Kerr modes with frequency doubling on an open chain of five sites

The a are boson annihilation operators, with no limit on the numbers n = a†a. Enclose the lowest eigenvalue E₀ of
  (a) H = −4a₁†a₁ − 4a₂†a₂ − 4a₃†a₃ − 4a₄†a₄ + 3a₁†²a₁² + 3a₂†²a₂² + a₃†²a₃² + a₄†²a₄² + 3a₅†²a₅² − (6a₂ + 6a₃ + 6a₄ + 6a₅ + 3a₂†²a₁ + a₃†²a₂ + 3a₄†²a₃ + 4a₅†²a₄ + h.c.)
  (b) H = 2a₁†a₁ + a₂†a₂ + a₄†a₄ + 2a₅†a₅ + 3a₁†²a₁² + a₂†²a₂² + a₃†²a₃² + a₄†²a₄² + 3a₅†²a₅² − (12a₁ + 12a₂ + 12a₄ + 12a₅ + 3a₂†²a₁ + 3a₃†²a₂ + 3a₄†²a₃ + 3a₅†²a₄ + h.c.)
  (c) H = 4a₁†a₁ − 4a₂†a₂ − 4a₃†a₃ − 4a₄†a₄ + 4a₅†a₅ + a₁†²a₁² + 3a₂†²a₂² + a₃†²a₃² + 3a₄†²a₄² + a₅†²a₅² − (4a₁ + 4a₂ + 4a₃ + 4a₄ + 4a₅ + 4a₂†²a₁ + 4a₃†²a₂ + 4a₄†²a₃ + 4a₅†²a₄ + h.c.)
  (d) H = −4a₃†a₃ + 2a₁†²a₁² + 3a₂†²a₂² + a₃†²a₃² + 3a₄†²a₄² + 2a₅†²a₅² − (12a₁ + 6a₂ + 4a₃ + 6a₄ + 12a₅ + 3a₂†²a₁ + 3a₃†²a₂ + 3a₄†²a₃ + 3a₅†²a₄ + h.c.)

Bounds are rounded outwards (lower ones down, upper ones up). Percentages come from the rounded numbers as printed.

(a) With |A|² = A†A, put each term that changes the n's into a square:
  (3/2)|2a₁ − a₂²|² = 6a₁†a₁ + (3/2)a₂†²a₂² − (3a₂†²a₁ + h.c.)
  (1/6)|6a₂ − a₃²|² = 6a₂†a₂ + (1/6)a₃†²a₃² − (a₃†²a₂ + h.c.)
  (3/4)|4a₃ − a₄²|² = 12a₃†a₃ + (3/4)a₄†²a₄² − (3a₄†²a₃ + h.c.)
  (2/3)|3a₄ − 2a₅²|² = 6a₄†a₄ + (8/3)a₅†²a₅² − (4a₅†²a₄ + h.c.)
  3|−2 + a₂|² = 12 + 3a₂†a₂ − (6a₂ + h.c.)
  2|−3 + a₃|² = 18 + 2a₃†a₃ − (6a₃ + h.c.)
  (6/5)|−5 + a₄|² = 30 + (6/5)a₄†a₄ − (6a₄ + h.c.)
  3|−2 + a₅|² = 12 + 3a₅†a₅ − (6a₅ + h.c.)
Since a†²a² = n(n − 1), what is left is −72 and a function of each whole number n:
  3n₁(n₁ − 1) − 10n₁ ≥ −14, at n₁ = 2
  (3/2)n₂(n₂ − 1) − 13n₂ ≥ −35, at n₂ = 5
  (5/6)n₃(n₃ − 1) − 18n₃ ≥ −319/3, at n₃ = 11
  (1/4)n₄(n₄ − 1) − (56/5)n₄ ≥ −1311/10, at n₄ = 23
  (1/3)n₅(n₅ − 1) − 3n₅ ≥ −25/3, at n₅ = 5
The squares are nonnegative, so adding all this gives E₀ ≥ −366.7667.

For an upper bound, take coherent states with α = (1.5, 2, 3.5, 4, 2.5), which replace each a and a† by its α. Then ⟨H⟩ = −4·2.25 − 4·4 − 4·12.25 − 4·16 + 3·5.0625 + 3·16 + 150.0625 + 256 + 3·39.0625 − 12·2 − 12·3.5 − 12·4 − 12·2.5 − 6·6 − 2·24.5 − 6·56 − 8·25 = −316.5625.

Hence −366.7667 ≤ E₀ ≤ −316.5625, a gap of 16% of the trial energy's depth below the vacuum (at 0).

(b) Take
  (1/2)|6a₁ − a₂²|² = 18a₁†a₁ + (1/2)a₂†²a₂² − (3a₂†²a₁ + h.c.)
  (3/4)|4a₂ − a₃²|² = 12a₂†a₂ + (3/4)a₃†²a₃² − (3a₃†²a₂ + h.c.)
  (3/4)|4a₃ − a₄²|² = 12a₃†a₃ + (3/4)a₄†²a₄² − (3a₄†²a₃ + h.c.)
  (3/20)|5a₄ − 4a₅²|² = (15/4)a₄†a₄ + (12/5)a₅†²a₅² − (3a₅†²a₄ + h.c.)
  6|−2 + a₁|² = 24 + 6a₁†a₁ − (12a₁ + h.c.)
  3|−4 + a₂|² = 48 + 3a₂†a₂ − (12a₂ + h.c.)
  3|−4 + a₄|² = 48 + 3a₄†a₄ − (12a₄ + h.c.)
  6|−2 + a₅|² = 24 + 6a₅†a₅ − (12a₅ + h.c.)
What is left is −144 and
  3n₁(n₁ − 1) − 22n₁ ≥ −52, at n₁ = 4
  (1/2)n₂(n₂ − 1) − 14n₂ ≥ −105, at n₂ = 14
  (1/4)n₃(n₃ − 1) − 12n₃ ≥ −150, at n₃ = 24
  (1/4)n₄(n₄ − 1) − (23/4)n₄ ≥ −36, at n₄ = 12
  (3/5)n₅(n₅ − 1) − 4n₅ ≥ −44/5, at n₅ = 4
So E₀ ≥ −2479/5 = −495.8.

For an upper bound, take coherent states with α = (2, 3.5, 4, 4, 2). Then ⟨H⟩ = 2·4 + 12.25 + 16 + 2·4 + 3·16 + 150.0625 + 256 + 256 + 3·16 − 24·2 − 24·3.5 − 24·4 − 24·2 − 6·24.5 − 6·56 − 6·64 − 6·16 = −436.6875.

Hence −495.8 ≤ E₀ ≤ −436.6875, a gap of 14% of the trial energy's depth below the vacuum (at 0).

(c) Take
  (4/3)|3a₁ − a₂²|² = 12a₁†a₁ + (4/3)a₂†²a₂² − (4a₂†²a₁ + h.c.)
  (2/3)|6a₂ − a₃²|² = 24a₂†a₂ + (2/3)a₃†²a₃² − (4a₃†²a₂ + h.c.)
  2|2a₃ − a₄²|² = 8a₃†a₃ + 2a₄†²a₄² − (4a₄†²a₃ + h.c.)
  |4a₄ − a₅²|² = 16a₄†a₄ + a₅†²a₅² − (4a₅†²a₄ + h.c.)
  2|−2 + a₁|² = 8 + 2a₁†a₁ − (4a₁ + h.c.)
  (4/3)|−3 + a₂|² = 12 + (4/3)a₂†a₂ − (4a₂ + h.c.)
  |−4 + a₃|² = 16 + a₃†a₃ − (4a₃ + h.c.)
  (4/3)|−3 + a₄|² = 12 + (4/3)a₄†a₄ − (4a₄ + h.c.)
  4|−1 + a₅|² = 4 + 4a₅†a₅ − (4a₅ + h.c.)
What is left is −52 and
  n₁(n₁ − 1) − 10n₁ ≥ −30, at n₁ = 5
  (5/3)n₂(n₂ − 1) − (88/3)n₂ ≥ −144, at n₂ = 9
  (1/3)n₃(n₃ − 1) − 13n₃ ≥ −400/3, at n₃ = 20
  n₄(n₄ − 1) − (64/3)n₄ ≥ −374/3, at n₄ = 11
  nothing on site 5
So E₀ ≥ −484.

For an upper bound, take coherent states with α = (2.4, 2.8, 4.2, 3, 3.2). Then ⟨H⟩ = 4·5.76 − 4·7.84 − 4·17.64 − 4·9 + 4·10.24 + 33.1776 + 3·61.4656 + 311.1696 + 3·81 + 104.8576 − 8·2.4 − 8·2.8 − 8·4.2 − 8·3 − 8·3.2 − 8·18.816 − 8·49.392 − 8·37.8 − 8·30.72 = −415.9424.

Hence −484 ≤ E₀ ≤ −415.9424, a gap of 16% of the trial energy's depth below the vacuum (at 0).

(d) Take
  |3a₁ − a₂²|² = 9a₁†a₁ + a₂†²a₂² − (3a₂†²a₁ + h.c.)
  (1/2)|6a₂ − a₃²|² = 18a₂†a₂ + (1/2)a₃†²a₃² − (3a₃†²a₂ + h.c.)
  (1/2)|3a₃ − 2a₄²|² = (9/2)a₃†a₃ + 2a₄†²a₄² − (3a₄†²a₃ + h.c.)
  (3/2)|2a₄ − a₅²|² = 6a₄†a₄ + (3/2)a₅†²a₅² − (3a₅†²a₄ + h.c.)
  6|−2 + a₁|² = 24 + 6a₁†a₁ − (12a₁ + h.c.)
  (3/5)|−5 + 2a₂|² = 15 + (12/5)a₂†a₂ − (6a₂ + h.c.)
  (4/3)|−3 + a₃|² = 12 + (4/3)a₃†a₃ − (4a₃ + h.c.)
  3|−2 + a₄|² = 12 + 3a₄†a₄ − (6a₄ + h.c.)
  (6/5)|−5 + 2a₅|² = 30 + (24/5)a₅†a₅ − (12a₅ + h.c.)
What is left is −93 and
  2n₁(n₁ − 1) − 15n₁ ≥ −36, at n₁ = 4
  2n₂(n₂ − 1) − (102/5)n₂ ≥ −312/5, at n₂ = 6
  (1/2)n₃(n₃ − 1) − (59/6)n₃ ≥ −160/3, at n₃ = 10
  n₄(n₄ − 1) − 9n₄ ≥ −25, at n₄ = 5
  (1/2)n₅(n₅ − 1) − (24/5)n₅ ≥ −14, at n₅ = 5
So E₀ ≥ −4256/15 ≥ −283.7334.

For an upper bound, take coherent states with α = (1.8, 2.2, 3.4, 2.2, 2.2). Then ⟨H⟩ = −4·11.56 + 2·10.4976 + 3·23.4256 + 133.6336 + 3·23.4256 + 2·23.4256 − 24·1.8 − 12·2.2 − 8·3.4 − 12·2.2 − 24·2.2 − 6·8.712 − 6·25.432 − 6·16.456 − 6·10.648 = −247.6944.

Hence −283.7334 ≤ E₀ ≤ −247.6944, a gap of 15% of the trial energy's depth below the vacuum (at 0).